Choosing operators to bound an ionization energy: one C=S bond and one C–H σ bond of thioacetaldehyde with its C2–H7 bond stretched to 2.20 Å

Thioacetaldehyde (C₂H₄S, SMILES CC=S, with its heavy atoms numbered from the left), with its C2–H7 bond stretched from 1.09 to 2.20 Å. Bond lengths in Å: C2–S 1.61. We keep 6 electrons in 6 localized RHF/cc-pVDZ orbitals, and freeze the other 26. Filled in the mean field: 1 = σ(C2–S), 2 = σ(C2–H7), 3 = π(C2–S). Empty: 4 = π*(C2–S), 5 = σ*(C2–H7), 6 = σ*(C2–S).

Let a_p and b_p remove an up and a down electron from orbital p, and E_pq = a_p†a_q + b_p†b_q. Then H = Σ h_pq E_pq + ½ Σ (pq|rs) (E_pq E_rs − δ_qr E_ps) is defined by these rounded integrals, with h_pq = h_qp and (pq|rs) = (qp|rs) = (rs|pq). Any others are set to zero. That can drop small repulsion integrals, apart from their mean field, which we add to h. With that and the rounding, this H is only a model of the active space. Energies are in millihartree.
h11 = −3080, h22 = −1963, h33 = −2194, h44 = −2090, h55 = −1900, h66 = −1933, h12 = 5, h15 = −3, h16 = −194, h25 = −379, h26 = −62, h34 = −206, h56 = −23
(11|11) = 691, (11|22) = 324, (11|33) = 454, (11|44) = 470, (11|55) = 374, (11|66) = 563, (22|22) = 435, (22|33) = 254, (22|44) = 316, (22|55) = 427, (22|66) = 293, (33|33) = 413, (33|44) = 394, (33|55) = 287, (33|66) = 420, (44|44) = 472, (44|55) = 360, (44|66) = 438, (55|55) = 453, (55|66) = 343, (66|66) = 518
(12|12) = 21, (13|13) = 53, (14|14) = 29, (15|15) = 21, (16|16) = 119, (23|23) = 6, (24|24) = 14, (25|25) = 152, (26|26) = 13, (34|34) = 109, (35|35) = 6, (36|36) = 25, (45|45) = 17, (46|46) = 31, (56|56) = 21
(11|12) = −20, (11|15) = −15, (11|16) = 69, (11|25) = 125, (11|26) = 25, (11|34) = 54, (11|56) = −13, (22|12) = 26, (22|15) = 22, (22|16) = 59, (22|25) = −6, (22|26) = −12, (22|34) = 70, (33|12) = −14, (33|15) = −9, (33|25) = 77, (33|26) = 20, (33|34) = −13, (33|56) = −8, (44|16) = 71, (44|25) = 120, (44|26) = 7, (44|34) = 74, (44|56) = −17, (55|12) = 20, (55|15) = 17, (55|16) = 73, (55|25) = 20, (55|26) = −9, (55|34) = 75, (66|12) = −16, (66|15) = −12, (66|16) = 40, (66|25) = 109, (66|26) = 21, (66|34) = 22, (66|56) = −14
(12|15) = 19, (12|16) = 15, (12|25) = 8, (12|34) = 15, (12|56) = 13, (13|14) = 21, (13|24) = 11, (13|36) = −7, (13|45) = 6, (13|46) = 35, (14|23) = 6, (14|24) = 10, (14|36) = 18, (14|45) = 8, (14|46) = 20, (15|25) = 6, (15|26) = 8, (15|34) = 7, (15|56) = 15, (16|25) = 45, (16|26) = −12, (16|34) = 86, (16|56) = −11, (23|24) = 7, (23|45) = 8, (24|35) = 7, (24|45) = 14, (24|46) = 8, (25|26) = 9, (25|34) = 43, (25|56) = −15, (26|34) = −13, (26|56) = 11, (34|56) = −10, (35|45) = 7

Let E₁ be the lowest energy of this finite-basis H for 6 electrons with total spin 0 (sector 1), and E₂ that for 5 electrons with total spin 1/2 (sector 2), in the same orbitals. To bound E₂ − E₁ we need both energies from both sides. ⟨H⟩ is linear in the moments γ_pq = ⟨E_pq⟩ and Γ(pq|rs) = ⟨E_pq E_rs⟩ − δ_qr γ_ps, the spin-free one- and two-electron reduced density matrices (RDMs). As H is real, we can take the state to be real, with γ_pq = γ_qp and Γ(pq|rs) = Γ(rs|pq) = Γ(qp|sr). Minimizing ⟨H⟩ over all values of the moments that meet a chosen set of necessary conditions is a semidefinite program, and gives a lower bound (the variational 2-RDM method, or bootstrap).

Our operators are the excitations E_pq, the triplet excitations M_pq = √6 b_p†a_q, the singlet pairs S_pq = b_q a_p + b_p a_q, the triplet pairs T_pq = √6 a_q a_p, the hole pairs S† and T†, and c_p = √2 a_p and c†. The square roots only clear fractions. Averaging a state over all directions of its spin leaves γ and Γ unchanged, so we always do so, for trial states too. Then γ and Γ determine the averages of our operators' products. Normal ordering gives
⟨E_pq†E_rs⟩ = δ_pr γ_qs + Γ(qp|rs)
⟨S_pq†S_rs⟩ = Γ(pr|qs) + Γ(ps|qr)
⟨T_pq†T_rs⟩ = Γ(pr|qs) − Γ(ps|qr)
For holes, add 2δ_pq w_rs + 2δ_rs w_pq − δ_ps w_rq − δ_rq w_ps to each Γ(pq|rs), where w = δ − γ.

The N-representability conditions that we impose are:
- Sum rules, two for the number of electrons and one for the total spin: in sector 1, Σ γ_pp = 6, Σ_r Γ(pq|rr) = 5γ_pq and Σ_r Γ(pr|rq) = −γ_pq, and in sector 2, Σ γ_pp = 5, Σ_r Γ(pq|rr) = 4γ_pq and Σ Γ(pq|qp) = −4.
- Box bounds: 0 ≤ γ_pp ≤ 2, 0 ≤ Γ(pp|qq) ≤ 4, and any other γ is within ±1 and Γ within ±2.
- ⟨A†A⟩ ≥ 0 for each single operator A above.
- The square O†O has ⟨O†O⟩ ≥ 0 for every real combination O of the operators in a chosen basis, so that their moment matrix ⟨A†B⟩ is positive semidefinite. It has a block for each type of operator, and the constant 1 counts as type E. Complete blocks give the P (S, T), Q (S†, T†) and G (E, M) conditions.

This H is small enough to diagonalize, so we do that first. To make a trial state for each sector, we take the main kets of its exact lowest state, and optimize and round their amplitudes. Each trial state, which we don't normalize, gives an upper bound. In its kets, pq creates the singlet pair a_p†b_q† + a_q†b_p†, pp creates a_p†b_p†, and a lone p creates a_p†.
ψ₁ = 200|11 22 33⟩ − 58|11 33 55⟩ − 33|11 22 44⟩ − 11|22 33 66⟩ + 10|11 22 34⟩ + 10|11 44 55⟩ + 9|11 23 45⟩ − 7|16 22 34⟩ − 6|11 33 56⟩ + 5|13 22 46⟩ − 4|11 22 66⟩ + 3|11 25 33⟩ − 3|11 34 55⟩ + 3|12 33 56⟩ − 3|22 33 44⟩ + 3|22 44 66⟩ + 3|33 55 66⟩ + 2|11 26 34⟩ + 2|12 33 44⟩ + 2|12 33 55⟩ − 2|15 22 33⟩ − 2|15 22 34⟩ − 2|16 22 33⟩ + 2|16 22 44⟩ − 2|16 25 33⟩ + 2|16 34 55⟩ − |11 34 56⟩ + |11 44 56⟩ − |12 33 66⟩ − |13 46 55⟩ + |16 25 44⟩ − |23 45 66⟩
Its energy is U₁ ≈ −9060.381, and its correlation energy, counted from its first ket, is 93. The orbitals hold 1.98, 1.83, 1.92, 0.08, 0.16 and 0.02 electrons, each rounded separately.

ψ₂ = 200|11 33 2⟩ + 43|11 34 2⟩ − 37|11 44 2⟩ − 26|11 33 5⟩ − 12|11 34 5⟩ − 10|33 66 2⟩ + 7|11 24 3⟩ + 7|15 33 2⟩ + 6|13 46 2⟩ − 5|11 33 6⟩ + 5|16 33 2⟩ − 5|16 33 5⟩ − 5|16 34 2⟩ + 4|11 44 5⟩ + 4|11 45 3⟩ − 4|11 66 2⟩ − 4|22 33 1⟩ − 3|13 22 4⟩ − 3|16 44 2⟩ + 3|22 33 5⟩ + 3|25 33 1⟩ − 3|33 55 2⟩ − 3|34 66 2⟩ + 3|44 66 2⟩ + 2|16 44 5⟩
Its energy is U₂ ≈ −8649.255, and its correlation energy, counted from the determinant of its most occupied natural orbitals, is 56. The orbitals hold 1.98, 0.98, 1.85, 0.15, 0.03 and 0.02 electrons, each rounded separately. We also solve each sector with complete blocks beforehand, and use those bounds and the exact energies to decide when to stop.

Each sector's gap is its U minus its lower bound, a gain is a rise of that bound, and the window on E₂ − E₁ is the sum of the two gaps. We use one basis for both sectors. We start with these operators in the basis:
Complete blocks: c, c†
Block E: all but E13, E14, E23, E24, E31, E32, E35, E36, E41, E42, E45, E46, E53, E54, E63 and E64
Block M: all but M13, M14, M23, M24, M31, M32, M35, M36, M41, M42, M45, M46, M53, M54, M63 and M64
Block S: all but S13, S14, S23, S24, S35, S36, S45 and S46
Block S†: all but S13†, S14†, S23†, S24†, S35†, S36†, S45† and S46†
Block T: T12, T15, T16, T25, T26, T34, T56
Block T†: T12†, T15†, T16†, T25†, T26†, T34†, T56†
The bounds are then −9080.55 and −8680.0.

At each step we look for single operators or groups of up to three that would rule out either sector's minimizer, and shortlist them by cheap estimates that use the trial states. We try each candidate by solving both sectors again, and keep the one that narrows the window most per operator. Those that we show or work through are picked afterwards: the winner, the best for each sector alone, and a sample that favours the better ones. We give each with the lowest eigenvalue that its block would have at each sector's minimizer. It can gain only where that is negative. Choices are made before rounding, and ties or very near ties are broken arbitrarily. Gains, losses and computed bounds follow from the rounded gaps, so a very small gain or loss shows as zero. Moments, matrix entries, weights and other diagnostics are each rounded from unrounded values, so they can disagree in the last digits, or show as zero when small. Numbers are computed in floating point unless they are called proved. Proved bounds are rounded outwards, and their differences come from the printed numbers. By the minimizer we mean the optimal moments, taken near their analytic centre if they aren't unique.

The dual solution is a certificate: it writes ⟨H⟩ as the bound plus nonnegative terms, such as weighted squares. A term's slack is its value in ψ, so the slacks add up to the gap and show where the bound, or ψ, falls short. In a tight certificate, an operator's square can therefore have a large weight only if the operator nearly annihilates ψ. A certificate's split into squares isn't unique, so squares that we quote in different places can come from different splits.

Step 1. The gaps are 20.17 and 30.7. We try 16 candidates, and show 7.
Sector 1. Terms with most slack, taking at most one from each block: the square of M16 − 0.27 M44 + 0.27 M25 − 0.26 M66 + … with weight 90 has 3.7; the square of E16 + 0.57 E34 + 0.56 E25 + 0.25 E43 + … with weight 189 has 2.5.
Sector 2. Terms with most slack: the square of M16 + 0.32 M12 − 0.24 M66 + 0.23 M25 + … with weight 86 has 8; the square of E16 + 0.58 E34 + 0.34 E44 − 0.75 + … with weight 195 has 5; the square of S22† + 0.72 S11† + 0.65 S12† + 0.52 S15† + … with weight 24 has 2.5.
The minimizer in sector 2 has γ33 = 1.535 (1.85 in ψ₂), γ44 = 0.16, Γ(13|31) = −1.535, Γ(13|46) = −0.105 and Γ(46|64) = −0.01. For O = E13 + 0.5 E64,
⟨O†O⟩ = [γ33 + Γ(13|31)] + 0.25[γ44 + Γ(46|64)] + Γ(13|46) = 0.000 + 0.038 − 0.105 = −0.067, against 0.014 in ψ₂.
add | eigenvalue in sector 1 | in sector 2 | gain in sector 1 | in sector 2
E13, E14, E64 | −0.052 | −0.059 | 4.63 | 2.9
E13, E46, E64 | −0.056 | −0.057 | 4.15 | 2.6
E13, E54, E64 | −0.054 | −0.062 | 4.31 | 2.7
E13, E64 | −0.051 | −0.054 | 4.04 | 2.3
E31, E46 | −0.050 | 0 | 4.14 | 0.0
S13, S46 | −0.064 | −0.077 | 2.66 | 3.0
S23, S45 | −0.068 | −0.12 | 0.70 | 1.8
We keep E13 and E64. Since E64 takes an electron from the nearly empty π*(C2–S), it nearly annihilates ψ₁, and its square averages to only 0.078 there. The new certificate in sector 1 has E64 in the square of E13 + 0.65 E64, with weight 126.

Step 2. The gaps are 16.13 and 28.35. We try 20 candidates, and show 8.
The minimizer in sector 1 has Γ(24|35) = −0.21 (−0.08 in ψ₁; coefficient 14 in ⟨H⟩, counting every term with this moment) and Γ(25|34) = −0.17 (−0.09 in ψ₁; coefficient 86 in ⟨H⟩). For A = S45, B = S23 and C = S13,
⟨A†A⟩ = Γ(44|55) + Γ(45|54) = 0.01
⟨A†B⟩ = Γ(24|35) + Γ(25|34) = −0.38, ⟨B†B⟩ = Γ(22|33) + Γ(23|32) = 1.72
⟨A†C⟩ = Γ(14|35) + Γ(15|34) = −0.13, ⟨B†C⟩ = Γ(12|33) + Γ(13|32) = −0.02, ⟨C†C⟩ = Γ(11|33) + Γ(13|31) = 1.89
So O = A + 0.2B + 0.1C has ⟨O†O⟩ = −0.081, against 0.040 in ψ₁.
add | eigenvalue 1 | eigenvalue 2 | gain 1 | gain 2
E24 | −0.015 | −0.019 | 0.51 | 0.56
E31 | −0.00055 | −0.00016 | 0.05 | 0.00
E36 | −0.010 | −0.013 | 0.21 | 0.43
E53 | −0.00053 | −0.0010 | 0.07 | 0.04
E63 | −0.010 | −0.017 | 1.20 | 1.04
S13, S23, S45 | −0.080 | −0.13 | 0.92 | 1.89
S23, S24, S45 | −0.074 | −0.21 | 0.91 | 4.84
S23†, S45† | −0.074 | 0 | 0.80 | 0.00
We keep E63, which moves an electron from π(C2–S) to σ*(C2–S). The new certificate in sector 1 has E63 in the square of E13 + 0.68 E64 − 0.06 E63, with weight 131.

Step 3. The gaps are 14.93 and 27.31. We try 20 candidates, and show 4.
The minimizer in sector 2 has Γ(24|35) = −0.17 (0.03 in ψ₂; coefficient 14 in ⟨H⟩) and Γ(24|45) = −0.06 (0.01 in ψ₂; coefficient 28 in ⟨H⟩). For A = S45, B = S24 and C = S23,
⟨A†A⟩ = Γ(44|55) + Γ(45|54) = 0
⟨A†B⟩ = Γ(24|45) + Γ(25|44) = −0.13, ⟨B†B⟩ = Γ(22|44) + Γ(24|42) = 0.02
⟨A†C⟩ = Γ(24|35) + Γ(25|34) = −0.39, ⟨B†C⟩ = Γ(22|34) + Γ(23|42) = −0.08, ⟨C†C⟩ = Γ(22|33) + Γ(23|32) = 1.06
So O = A + 0.7B + 0.3C has ⟨O†O⟩ = −0.34, against 0.082 in ψ₂.
add | eigenvalue 1 | eigenvalue 2 | gain 1 | gain 2
E24 | −0.010 | −0.024 | 0.24 | 0.58
E32, E45 | −0.058 | −0.00034 | 1.06 | 0.02
E36 | −0.0094 | −0.011 | 0.46 | 0.20
S23, S24, S45 | −0.071 | −0.22 | 0.82 | 4.97
We keep S23, S24 and S45. To see why S45 and S23 go together, note that S45|11 34 5⟩ = S23|11 33 2⟩ and S45|11 45 3⟩ = −2 S23|11 33 2⟩. In ψ₂, |11 34 5⟩, |11 45 3⟩ and |11 33 2⟩ have amplitudes −12, 4 and 200, so they cancel in S45 + 0.1 S23. Its square averages to 0.0019 in ψ₂, against 0.0091 for S45 alone. The new certificate in sector 2 has S23 in the square of S45 + 0.62 S24 + 0.21 S23, with weight 29, and its cross terms with S23 supply 12 of the coefficient 14 of Γ(24|35) in ⟨H⟩.

Step 4. The gaps are 14.11 and 22.34. We try 23 candidates, and show 9.
Sector 1. Slack in each block or other part of the certificate, leaving out any that rounds to zero: single operators 0.4, E 4.8, M 3.8, S 2.4, S† 2.1, T 0.3, T† 0.3.
Sector 1. Terms with most slack: the square of E16 + 0.57 E25 + 0.54 E34 + 0.24 E43 + … with weight 196 has 2.0; the square of M66 − 0.68 M12 + 0.56 M34 − 0.35 M25 + … with weight 27 has 1.5; the square of S11† + 0.86 S12† + 0.62 S34† + 0.46 S15† + … with weight 22 has 1.3.
Sector 2. Terms with most slack: the square of M16 + 0.48 M12 − 0.17 M66 + 0.17 M11 + … with weight 73 has 4.2; the square of E16 + 0.57 E34 + 0.34 E55 − 0.76 + … with weight 228 has 3.0; the square of S22† + 0.88 S12† + 0.85 S16† + 0.79 S11† + … with weight 24 has 2.5.
The minimizer in sector 2 has Γ(14|36) = −0.11 (0.00 in ψ₂; coefficient 36 in ⟨H⟩), Γ(11|33) = 3.12 (3.68 in ψ₂), Γ(16|34) = −0.188 (−0.154 in ψ₂; coefficient 172 in ⟨H⟩), Γ(13|31) = −1.52, Γ(44|66) = 0 and Γ(46|64) = 0. For O = S46 + 0.2 S13,
⟨O†O⟩ = [Γ(44|66) + Γ(46|64)] + 0.04[Γ(11|33) + Γ(13|31)] + 0.4[Γ(14|36) + Γ(16|34)] = 0.000 + 0.064 − 0.119 = −0.055, against 0.025 in ψ₂.
add | eigenvalue 1 | eigenvalue 2 | gain 1 | gain 2
E14, E36 | −0.019 | −0.025 | 1.17 | 1.29
E23 | −0.000081 | −0.0025 | 0.00 | 0.05
E23, E54 | −0.079 | −0.014 | 0.84 | 0.39
E31 | −0.00081 | −0.00011 | 0.08 | 0.01
E32 | −0.0082 | −0.00021 | 0.26 | 0.02
E42 | 0 | −0.0027 | 0.00 | 0.15
E45 | −0.00080 | −0.00011 | 0.05 | 0.01
S13, S46 | −0.043 | −0.072 | 0.81 | 2.68
S14 | −0.0061 | −0.0028 | 0.09 | 0.07
We keep S13 and S46. Note that S46|13 46 2⟩ = −2 S13|11 33 2⟩ and S46|16 34 2⟩ = S13|11 33 2⟩. In ψ₂, |13 46 2⟩, |16 34 2⟩ and |11 33 2⟩ have amplitudes 6, −5 and 200, so they cancel in S46 + 0.085 S13. Its square averages to 0.00068 in ψ₂, against 0.014 for S46 alone. The new certificate in sector 2 has S13 in the square of S46 + 0.2 S24 + 0.17 S45 + 0.16 S13 + …, with weight 72, and its cross terms with S13 supply 23 of the coefficient 36 of Γ(14|36) in ⟨H⟩.

Step 5. The gaps are 13.30 and 19.66. We try 24 candidates, and show 8.
The minimizer in sector 2 has Γ(36|64) = 0.013 (−0.003 in ψ₂; coefficient 0 in ⟨H⟩) and Γ(13|36) = 0.03 (−0.02 in ψ₂; coefficient −14 in ⟨H⟩). For A = S36, B = S46 and C = S13,
⟨A†A⟩ = Γ(33|66) + Γ(36|63) = 0
⟨A†B⟩ = Γ(34|66) + Γ(36|64) = 0.015, ⟨B†B⟩ = Γ(44|66) + Γ(46|64) = 0.032
⟨A†C⟩ = Γ(13|36) + Γ(16|33) = 0.08, ⟨B†C⟩ = Γ(14|36) + Γ(16|34) = −0.23, ⟨C†C⟩ = Γ(11|33) + Γ(13|31) = 1.62
So O = A − 0.9B − 0.2C has ⟨O†O⟩ = −0.051, against 0.022 in ψ₂.
add | eigenvalue 1 | eigenvalue 2 | gain 1 | gain 2
E23, E54 | −0.077 | −0.0087 | 0.77 | 0.28
E32, E45 | −0.080 | −0.00077 | 0.95 | 0.02
E32, E45, E54 | −0.087 | −0.0054 | 1.15 | 0.23
E41 | −0.000009 | −0.000053 | 0.00 | 0.00
E45 | −0.00044 | −0.00077 | 0.02 | 0.02
E53 | −0.00025 | −0.0010 | 0.03 | 0.05
S36 | −0.014 | −0.032 | 0.33 | 0.90
S13†, S14†, S46† | −0.018 | −0.0039 | 0.39 | 0.06
We keep S36, which takes a singlet pair from π(C2–S) and σ*(C2–S). Since S36 takes an electron from the nearly empty σ*(C2–S), it nearly annihilates ψ₂, and its square averages to only 0.0074 there. The new certificate in sector 2 has S36 in the square of S36 − 0.92 S46 + 0.18 S24 − 0.14 S13 + …, with weight 29, and its cross terms with S36 supply −7.9 of the coefficient −14 of Γ(13|36) in ⟨H⟩.

Step 6. The gaps are 12.97 and 18.76. We try 23 candidates, and show 9.
Sector 2. Slack by part: single operators 0.3, E 5.6, M 4.6, S 4.0, S† 2.9, T 1.1, T† 0.3.
The minimizer in sector 2 has γ33 = 1.606 (1.85 in ψ₂), γ44 = 0.135, Γ(13|31) = −1.570, Γ(13|42) = −0.035, Γ(13|46) = −0.062, Γ(24|42) = −0.007, Γ(24|46) = −0.034 and Γ(46|64) = 0.000. For O = E13 + 0.5 E64 + 0.4 E24,
⟨O†O⟩ = [γ33 + Γ(13|31)] + 0.25[γ44 + Γ(46|64)] + 0.16[γ44 + Γ(24|42)] + Γ(13|46) + 0.8Γ(13|42) + 0.4Γ(24|46) = 0.0360 + 0.0338 + 0.0205 − 0.0620 − 0.0280 − 0.0136 = −0.0133, against 0.017 in ψ₂.
add | eigenvalue 1 | eigenvalue 2 | gain 1 | gain 2
E14 | −0.0051 | −0.011 | 0.09 | 0.22
E23, E32, E54 | −0.078 | −0.0042 | 0.93 | 0.16
E23, E54 | −0.071 | −0.0040 | 0.74 | 0.15
E24 | −0.0034 | −0.014 | 0.21 | 0.50
E31 | −0.00070 | −0.000065 | 0.06 | 0.00
E32, E45 | −0.075 | −0.0011 | 0.90 | 0.02
E32, E45, E54 | −0.083 | −0.0044 | 1.12 | 0.18
E46 | −0.0011 | −0.00082 | 0.06 | 0.03
T35, T36 | 0 | −0.069 | 0.00 | 0.03
We keep E24, which moves an electron from π*(C2–S) to σ(C2–H7).

Step 7. The gaps are 12.76 and 18.26. We try 22 candidates, and show 7.
The minimizer in sector 1 has Γ(11|33) = 3.78 (3.82 in ψ₁) and Γ(14|32) = −0.023 (0.000 in ψ₁; coefficient 12 in ⟨H⟩). For A = S13†, B = S24† and C = S46†,
⟨A†A⟩ = 2 − γ11 − γ33 + Γ(11|33) + Γ(13|31) = 0.021
⟨A†B⟩ = Γ(12|34) + Γ(14|32) = −0.033, ⟨B†B⟩ = 2 − γ22 − γ44 + Γ(22|44) + Γ(24|42) = 0.11
⟨A†C⟩ = Γ(14|36) + Γ(16|34) = −0.215, ⟨B†C⟩ = −γ26 + Γ(24|46) + Γ(26|44) = −0.01, ⟨C†C⟩ = 2 − γ44 − γ66 + Γ(44|66) + Γ(46|64) = 1.90
So O = A + 0.3B + 0.1C has ⟨O†O⟩ = −0.014, against 0.015 in ψ₁.
add | eigenvalue 1 | eigenvalue 2 | gain 1 | gain 2
E14 | −0.0037 | −0.016 | 0.05 | 0.45
E23 | −0.00066 | −0.000016 | 0.05 | 0.00
E32, E45 | −0.077 | −0.0016 | 1.04 | 0.03
E46 | −0.0010 | −0.0017 | 0.05 | 0.06
S35 | −0.015 | −0.064 | 0.17 | 0.19
S13†, S24†, S46† | −0.012 | 0 | 0.15 | 0.00
T23, T24, T35 | −0.042 | −0.16 | 0.07 | 0.25
We keep E32 and E45. The new certificate in sector 1 has E45 in the square of E13 − 0.83 E32 + 0.62 E64 − 0.54 E45 + …, with weight 17, and its cross terms with E45 supply 16 of the coefficient 16 of Γ(23|45) in ⟨H⟩.

Step 8. The gaps are 11.72 and 18.23. We try 19 candidates, and show 9.
The minimizer in sector 2 has Γ(14|23) = 0.048 (0.00 in ψ₂; coefficient 12 in ⟨H⟩), γ44 = 0.130 (0.147 in ψ₂), γ22 = 1.20, Γ(14|41) = −0.130 and Γ(23|32) = −1.00. For O = E14 − 0.2 E32,
⟨O†O⟩ = [γ44 + Γ(14|41)] + 0.04[γ22 + Γ(23|32)] − 0.4Γ(14|23) = 0.0000 + 0.0080 − 0.0192 = −0.0112, against 0.0051 in ψ₂.
add | eigenvalue 1 | eigenvalue 2 | gain 1 | gain 2
E14 | −0.0065 | −0.025 | 0.12 | 0.64
E14, E23, E54 | −0.034 | −0.038 | 0.72 | 0.99
E23 | −0.0023 | −0.000006 | 0.08 | 0.00
E35 | −0.0010 | −0.000091 | 0.04 | 0.01
E36 | −0.013 | −0.000052 | 0.16 | 0.01
E41 | −0.00054 | −0.000092 | 0.00 | 0.01
E42 | −0.0015 | −0.0072 | 0.02 | 0.32
E46 | −0.0011 | −0.0059 | 0.02 | 0.11
E54 | −0.013 | −0.0032 | 0.32 | 0.11
We keep E14, which moves an electron from π*(C2–S) to σ(C2–S). The new certificate in sector 2 has E14 in the square of E14 + 0.31 E13 + 0.27 E64 + 0.11 E24 + …, with weight 50, and its cross terms with E14 supply 31 of the coefficient 42 of Γ(13|41) in ⟨H⟩.

Step 9. The gaps are 11.60 and 17.59. We try 19 candidates, and show 7.
The minimizer in sector 2 has Γ(23|45) = −0.07 (0.01 in ψ₂; coefficient 16 in ⟨H⟩) and Γ(25|43) = 0.04 (−0.02 in ψ₂; coefficient 86 in ⟨H⟩). For A = T35, B = T24 and C = T36,
⟨A†A⟩ = Γ(33|55) − Γ(35|53) = 0
⟨A†B⟩ = Γ(23|45) − Γ(25|43) = −0.11, ⟨B†B⟩ = Γ(22|44) − Γ(24|42) = 0.01
⟨A†C⟩ = Γ(33|56) − Γ(35|63) = 0.09, ⟨B†C⟩ = Γ(23|46) − Γ(26|43) = 0.01, ⟨C†C⟩ = Γ(33|66) − Γ(36|63) = 0.01
So O = A + 0.8B − 0.6C has ⟨O†O⟩ = −0.28, against 0.24 in ψ₂.
add | eigenvalue 1 | eigenvalue 2 | gain 1 | gain 2
E23 | −0.0057 | −0.010 | 0.14 | 0.23
E36 | −0.016 | −0.0059 | 0.57 | 0.19
E36, E42 | −0.022 | −0.014 | 1.10 | 0.73
E42 | −0.0061 | −0.0059 | 0.35 | 0.39
E54 | −0.014 | −0.0055 | 0.36 | 0.15
T24, T35 | 0 | −0.10 | 0.00 | 0.19
T24, T35, T36 | 0 | −0.14 | 0.00 | 0.25
We keep E36 and E42. The new certificate in sector 1 has E42 in the square of E14 + 0.53 E36 + 0.33 E13 + 0.06 E42 + …, with weight 66, and its cross terms with E42 supply 7.8 of the coefficient 20 of Γ(14|24) in ⟨H⟩.

Step 10. The gaps are 10.50 and 16.86. We try 16 candidates, and show 8.
The minimizer in sector 1 has Γ(13|45) = −0.027 (−0.003 in ψ₁; coefficient 12 in ⟨H⟩), Γ(13|46) = −0.049 (−0.037 in ψ₁; coefficient 70 in ⟨H⟩), γ33 = 1.910 (1.924 in ψ₁), γ44 = 0.092, Γ(13|31) = −1.877, Γ(45|54) = −0.019, Γ(45|64) = −0.016 and Γ(46|64) = −0.011. For O = E13 + 0.6 E64 + 0.4 E54,
⟨O†O⟩ = [γ33 + Γ(13|31)] + 0.36[γ44 + Γ(46|64)] + 0.16[γ44 + Γ(45|54)] + 1.2Γ(13|46) + 0.8Γ(13|45) + 0.48Γ(45|64) = 0.0330 + 0.0292 + 0.0117 − 0.0588 − 0.0216 − 0.0077 = −0.0142, against 0.015 in ψ₁.
add | eigenvalue 1 | eigenvalue 2 | gain 1 | gain 2
E23 | −0.0074 | −0.011 | 0.17 | 0.26
E41 | −0.0054 | −0.0033 | 0.27 | 0.21
E54 | −0.018 | −0.0090 | 0.53 | 0.23
S14 | −0.0033 | −0.00069 | 0.08 | 0.02
S13†, S24†, S46† | −0.016 | 0 | 0.23 | 0.00
T23, T24, T35 | 0 | −0.16 | 0.00 | 0.34
T24, T35 | 0 | −0.12 | 0.00 | 0.21
T24, T35, T36 | 0 | −0.14 | 0.00 | 0.28
We keep E54, which moves an electron from π*(C2–S) to σ*(C2–H7).

Step 11. The gaps are 9.97 and 16.63. We try 16 candidates, and show 9.
Sector 1. Terms with most slack: the square of E16 + 0.67 E34 + 0.55 E25 + 0.28 E12 + … with weight 176 has 1.6; the square of M66 + 0.73 M11 − 0.54 M16 − 0.39 M12 + … with weight 43 has 0.9; the square of S11† + 0.29 S34† + 0.28 S22† + 0.25 S16† + … with weight 45 has 0.8.
Sector 2. Terms with most slack: the square of E16 + 0.62 E34 + 0.38 E55 − 0.93 + … with weight 218 has 2.3; the square of S22† + 0.75 S11† + 0.62 S12† + 0.33 S16† + … with weight 28 has 2.2.
The minimizer in sector 2 has Γ(23|45) = −0.07 (0.01 in ψ₂; coefficient 16 in ⟨H⟩) and Γ(25|43) = 0.05 (−0.02 in ψ₂; coefficient 86 in ⟨H⟩). For A = T35, B = T24 and C = T36,
⟨A†A⟩ = Γ(33|55) − Γ(35|53) = 0
⟨A†B⟩ = Γ(23|45) − Γ(25|43) = −0.12, ⟨B†B⟩ = Γ(22|44) − Γ(24|42) = 0.00
⟨A†C⟩ = Γ(33|56) − Γ(35|63) = 0.09, ⟨B†C⟩ = Γ(23|46) − Γ(26|43) = 0.01, ⟨C†C⟩ = Γ(33|66) − Γ(36|63) = 0.00
So O = A + 0.8B − 0.7C has ⟨O†O⟩ = −0.33, against 0.24 in ψ₂.
add | eigenvalue 1 | eigenvalue 2 | gain 1 | gain 2
E23 | −0.023 | −0.011 | 0.29 | 0.24
E31, E46 | −0.026 | −0.018 | 0.85 | 0.51
E41 | −0.0061 | −0.0035 | 0.31 | 0.24
E46 | −0.014 | −0.016 | 0.35 | 0.37
E53 | −0.0011 | −0.00027 | 0.05 | 0.01
S14 | −0.0013 | −0.0015 | 0.03 | 0.05
S13†, S24†, S46† | −0.016 | 0 | 0.19 | 0.00
T24, T35 | 0 | −0.11 | 0.00 | 0.20
T24, T35, T36 | 0 | −0.15 | 0.00 | 0.36
We keep E46, which moves an electron from σ*(C2–S) to π*(C2–S).

Step 12. The gaps are 9.62 and 16.26. We try 15 candidates, and show 10.
Sector 1. Slack by part: single operators 0.1, E 4.9, M 1.7, S 1.1, S† 1.0, T 0.5, T† 0.3.
Sector 1. The off-diagonal moments that lower the minimizer's energy most, relative to ψ₁, are Γ(25|44) = −0.021 (−0.003 in ψ₁; coefficient 240 in ⟨H⟩), Γ(16|34) = −0.200 (−0.180 in ψ₁; coefficient 172 in ⟨H⟩), Γ(25|34) = −0.115 (−0.086 in ψ₁; coefficient 86 in ⟨H⟩) and Γ(11|25) = 0.025 (0.032 in ψ₁; coefficient 250 in ⟨H⟩).
The minimizer in sector 1 has Γ(14|41) = −0.088 (−0.075 in ψ₁; coefficient 29 in ⟨H⟩) and Γ(14|53) = −0.005 (0.001 in ψ₁; coefficient 0 in ⟨H⟩). For A = E14, B = E35 and C = E42,
⟨A†A⟩ = γ44 + Γ(14|41) = 0.004
⟨A†B⟩ = Γ(14|53) = −0.0052, ⟨B†B⟩ = γ55 + Γ(35|53) = 0.010
⟨A†C⟩ = Γ(14|24) = −0.060, ⟨B†C⟩ = Γ(24|35) = −0.102, ⟨C†C⟩ = γ22 + Γ(24|42) = 1.76
So O = A + 0.9B + 0.1C has ⟨O†O⟩ = −0.010, against 0.010 in ψ₁.
add | eigenvalue 1 | eigenvalue 2 | gain 1 | gain 2
E23 | −0.022 | −0.0085 | 0.28 | 0.20
E31 | −0.013 | −0.0044 | 0.50 | 0.14
E35 | −0.012 | −0.022 | 0.17 | 0.04
E41 | −0.0050 | −0.0030 | 0.20 | 0.23
E53 | −0.0024 | −0.00022 | 0.08 | 0.01
M14, M41, M63 | −0.012 | 0 | 0.08 | 0.00
S13†, S24†, S46† | −0.018 | 0 | 0.24 | 0.00
T24, T35 | 0 | −0.11 | 0.00 | 0.15
T24, T35, T36 | 0 | −0.14 | 0.00 | 0.27
T13†, T14†, T36† | −0.0085 | 0.0044 | 0.16 | 0.00
We keep E31, which moves an electron from σ(C2–S) to π(C2–S).

Step 13. The gaps are 9.12 and 16.12. We try 14 candidates, and show 8.
The minimizer in sector 1 has Γ(13|46) = −0.048 (−0.037 in ψ₁; coefficient 70 in ⟨H⟩) and Γ(14|41) = −0.090 (−0.075 in ψ₁; coefficient 29 in ⟨H⟩). For A = E46, B = E14, C = E31 and D = E41,
⟨A†A⟩ = γ66 + Γ(46|64) = 0.0260
⟨A†B⟩ = Γ(14|64) = 0.0006, ⟨B†B⟩ = γ44 + Γ(14|41) = 0.0028
⟨A†C⟩ = Γ(13|46) = −0.0481, ⟨B†C⟩ = Γ(13|14) = −0.0010, ⟨C†C⟩ = γ11 + Γ(13|31) = 0.094
⟨A†D⟩ = γ16 + Γ(14|46) = −0.036, ⟨B†D⟩ = Γ(14|14) = −0.060, ⟨C†D⟩ = Γ(13|41) = −0.082, ⟨D†D⟩ = γ11 + Γ(14|41) = 1.88
So O = A + 0.7B + 0.6C + 0.07D has ⟨O†O⟩ = −0.0051, against 0.0063 in ψ₁.
add | eigenvalue 1 | eigenvalue 2 | gain 1 | gain 2
E35 | −0.012 | −0.019 | 0.20 | 0.03
E41 | −0.0060 | −0.0041 | 0.33 | 0.30
E53 | −0.0020 | −0.00027 | 0.07 | 0.01
S13†, S24†, S46† | −0.023 | 0 | 0.39 | 0.00
T23, T24, T35 | 0 | −0.14 | 0.00 | 0.25
T35, T36 | 0 | −0.074 | 0.00 | 0.09
T13†, T45†, T46† | −0.010 | 0.0039 | 0.22 | 0.00
T13†, T46† | −0.0071 | 0.0039 | 0.16 | 0.00
We keep E41, which moves an electron from σ(C2–S) to π*(C2–S).

With 19 operators added, the gaps are 8.79 and 15.82. We stop here, because little is left to gain in this way. Complete blocks would leave 7.68 and 14.18.

The sum-of-squares certificate for the conditions that we chose, rounded to rational numbers and verified in exact arithmetic, proves E₁ ≥ −9069.18. These are some of its main squares:
weight | operator | slack
380 | E16 + 0.27 E34 − 0.16 E26 + 0.15 E43 + … | 0.9
210 | E22 + 0.98 E55 − 0.47 E25 − 2.63 + … | 0.4
100 | E34 − 0.47 E33 + 0.26 E25 + 0.83 + … | 0.7
86 | E25 + 0.36 E12 + 0.35 E44 − 0.4 + … | 0.7
Note that E16|16 22 34⟩ = 2 E43|11 22 33⟩ and E16|13 22 46⟩ = −E43|11 22 33⟩. In ψ₁, |16 22 34⟩, |13 22 46⟩ and |11 22 33⟩ have amplitudes −7, 5 and 200, so they cancel in E16 + 0.095 E43. Its square averages to 0.0093 in ψ₁, against 0.026 for E16 alone.

The sum-of-squares certificate for the conditions that we chose, rounded to rational numbers and verified in exact arithmetic, proves E₂ ≥ −8665.08. These are some of its main squares:
weight | operator | slack
378 | E16 + 0.22 E34 + 0.16 E55 − 0.34 + … | 1.5
156 | E22 + 0.91 E55 + 0.84 E44 − 2.69 + … | 0.9
107 | E34 − 0.35 E33 + 0.19 E25 + 0.2 + … | 1.4
25 | S44 − 0.6 S34 + 0.4 S66 + 0.35 S33 + … | 0.3
The sum E22 + E55 counts the electrons in σ(C2–H7) and σ*(C2–H7) together, and that number fluctuates much less than its parts: its variance is 0.0044 in ψ₂, against 0.026 for E22 alone.

With the trial states, we have proved −9069.18 ≤ E₁ ≤ −9060.38 and −8665.08 ≤ E₂ ≤ −8649.25, and so 395.30 ≤ E₂ − E₁ ≤ 419.93. In particular, sector 1 is the lower. This holds for this rounded H, and is not a bound for the real molecule. Our earlier diagonalization gave E₂ − E₁ ≈ 410.81.